Ground-state bootstrap of coupled anharmonic modes

On the whole of ℝ², with ħ = 1, H = ½(p_x² + p_y²) + V and
  V = x² + y² + y⁴ − x − 0.5xy.
Bound the ground energy E₀ on both sides.

Bounds, including derived ones, are rounded outwards (lower ones down, upper ones up). Widths, growth factors and percentages come from the printed numbers, and keep two significant digits.

The partial derivatives of V are
  V_x = 2x − 0.5y − 1
  V_y = 4y³ − 0.5x + 2y
Stationarity, ⟨[H, O]⟩ = 0, gives
  O = xp_x: ⟨p_x²⟩ = 2⟨x²⟩ − 0.5⟨xy⟩ − ⟨x⟩
  O = yp_y: ⟨p_y²⟩ = 4⟨y⁴⟩ − 0.5⟨xy⟩ + 2⟨y²⟩
  O = p_x: 2⟨x⟩ − 0.5⟨y⟩ − 1 = 0
  O = p_y: 4⟨y³⟩ − 0.5⟨x⟩ + 2⟨y⟩ = 0
So E₀ = ⟨ε⟩, with ε = 3y⁴ + 2x² − xy + 2y² − 1.5x.

Every state has ⟨O†O⟩ ≥ 0, and the ground state also has ⟨O†[H, O]⟩ ≥ 0, as O cannot lower its energy. For O = ∂_x + W, with a polynomial W, these are ⟨P⟩ ≥ 0 and ⟨N⟩ ≥ 0, where
  P = xV_x + W² − W_x, N = ½V_xx − 2WV_x + 0.5|∇W|², and likewise in the other variables.

From below:
  O = ∂_x − 0.72 + 1.4x − 0.16y + 0.01y²: P₁ = 0.0001y⁴ + 0.028xy² − 0.0032y³ + 3.96x² − 0.948xy + 0.0112y² − 3.016x + 0.2304y − 0.8816
  O = ∂_y − 0.03 − 0.16x + 1.8y + 0.11y²: P₂ = 4.0121y⁴ − 0.0352xy² + 0.396y³ + 0.0256x² − 1.076xy + 5.2334y² + 0.0096x − 0.328y − 1.7991
  ε − 0.5P₁ − 0.5P₂ = 0.9939y⁴ + 0.0036xy² − 0.1964y³ + 0.0072x² + 0.012xy − 0.6223y² + 0.0032x + 0.0488y + 1.34035
This equals 1.22 + vᵀGv, where the positive pivots of G's Gaussian elimination show that it is a sum of squares:
  v = (y², x, y, 1), G = [0.9939, 0.0018, −0.0982, −0.33; 0.0018, 0.0072, 0.006, 0.0016; −0.0982, 0.006, 0.0377, 0.0244; −0.33, 0.0016, 0.0244, 0.12035], pivots ≈ 0.99, 0.0072, 0.023, 0.0056
Hence E₀ ≥ 1.22.

From above:
  O = ∂_x + 1.4x: N₃ = −5.6x² + 1.4xy + 2.8x + 1.98
  O = ∂_y + 2.6y: N₄ = −20.8y⁴ + 2.6xy − 4.4y² + 4.38
  −ε − 0.36N₃ − 0.21N₄ − 0.26V_x − 0.03V_y = 1.368y⁴ − 0.12y³ + 0.016x² − 0.05xy − 1.076y² − 0.013x + 0.07y − 1.3726
This equals −1.61 + vᵀGv:
  v = (y², x, y, 1), G = [1.368, 0, −0.06, −0.56; 0, 0.016, −0.025, −0.0065; −0.06, −0.025, 0.044, 0.035; −0.56, −0.0065, 0.035, 0.2374], pivots ≈ 1.4, 0.016, 0.0023, 0.0055
Hence E₀ ≤ 1.61.

Give weight 1 to y and weight 2 to x and each momentum. Both conditions, for all O up to a total weight, and stationarity, for products of two such O, form a semidefinite program in the moments. Its least and greatest ⟨H⟩ bound E₀, and its duals are checked exactly. The width between the bounds is relative to the zero-point energy, E₀ − min V ≈ 1.64.

constraints | free moments | lower | upper | width | seconds
⟨V⟩ with position moments only | 8 | −0.2664 | none | — | 0.01
weight 2, without ⟨O†[H, O]⟩ ≥ 0 | 6 | 1.24 | none | — | 0.01
weight 2 (6 operators) | 7 | 1.24 | 1.58 | 0.21 | 0.03
weight 3 (10 operators) | 15 | 1.36978 | 1.3767 | 0.0042 | 0.04
weight 4 (20 operators) | 24 | 1.37049082 | 1.37049116 | 2.1×10⁻⁷ | 0.1

Trial states give E₀ ≤ 1.3764 (Hartree product) and E₀ ≤ 1.37049099 (44 oscillator states a variable). The bootstrap's upper bound passes the first at weight 4.

With constraints left out at weight 3, each bound's distance from the opposite end of the best interval, [1.37049082, 1.37049099], grows by the factor in brackets:

restriction | lower | upper
momenta appear in no product | 1.3680 (×3.5) | 1.58 (×34)
no O above weight 2 mixes variables | 1.36965 (×1.2) | 1.3802 (×1.6)
⟨O†[H, O]⟩ ≥ 0 only to weight 2, stationarity kept | 1.24 (×180) | 1.58 (×34)
⟨O†O⟩ only to weight 2 | 1.3641 (×9.0) | 1.58 (×34)
no O of weight 3 acts on y | 1.24 (×180) | 1.58 (×34)

The same constraints bound other means. The further columns are uncertified.

mean of | certified at weight 3 | a loose optimum at weight 2, without ⟨O†[H, O]⟩ ≥ 0 | Hartree product state
x | [0.5133, 0.5151] | 0.51 | 0.51
y | [0.0533, 0.0601] | 0.047 | 0.056
x² | [0.6211, 0.6229] | 0.62 | 0.62
y² | [0.2335, 0.2391] | 0.29 | 0.24
xy | [0.0505, 0.0542] | 0.056 | 0.029
p_x² | [0.70357, 0.70368] | 0.70 | 0.71

The covariance of x and y is in [0.0195, 0.0269], so they are correlated. A Gaussian with variances 0.35 and 0.23, centred at (0.51, 0.05), gives E₀ ≤ 1.3827, above the best upper bound by 0.74% of the zero-point energy. The harmonic approximation min V + ½Σω, with min V ≈ −0.266 and ω ≈ 1.26, 1.62, gives 1.174, which is provably too low.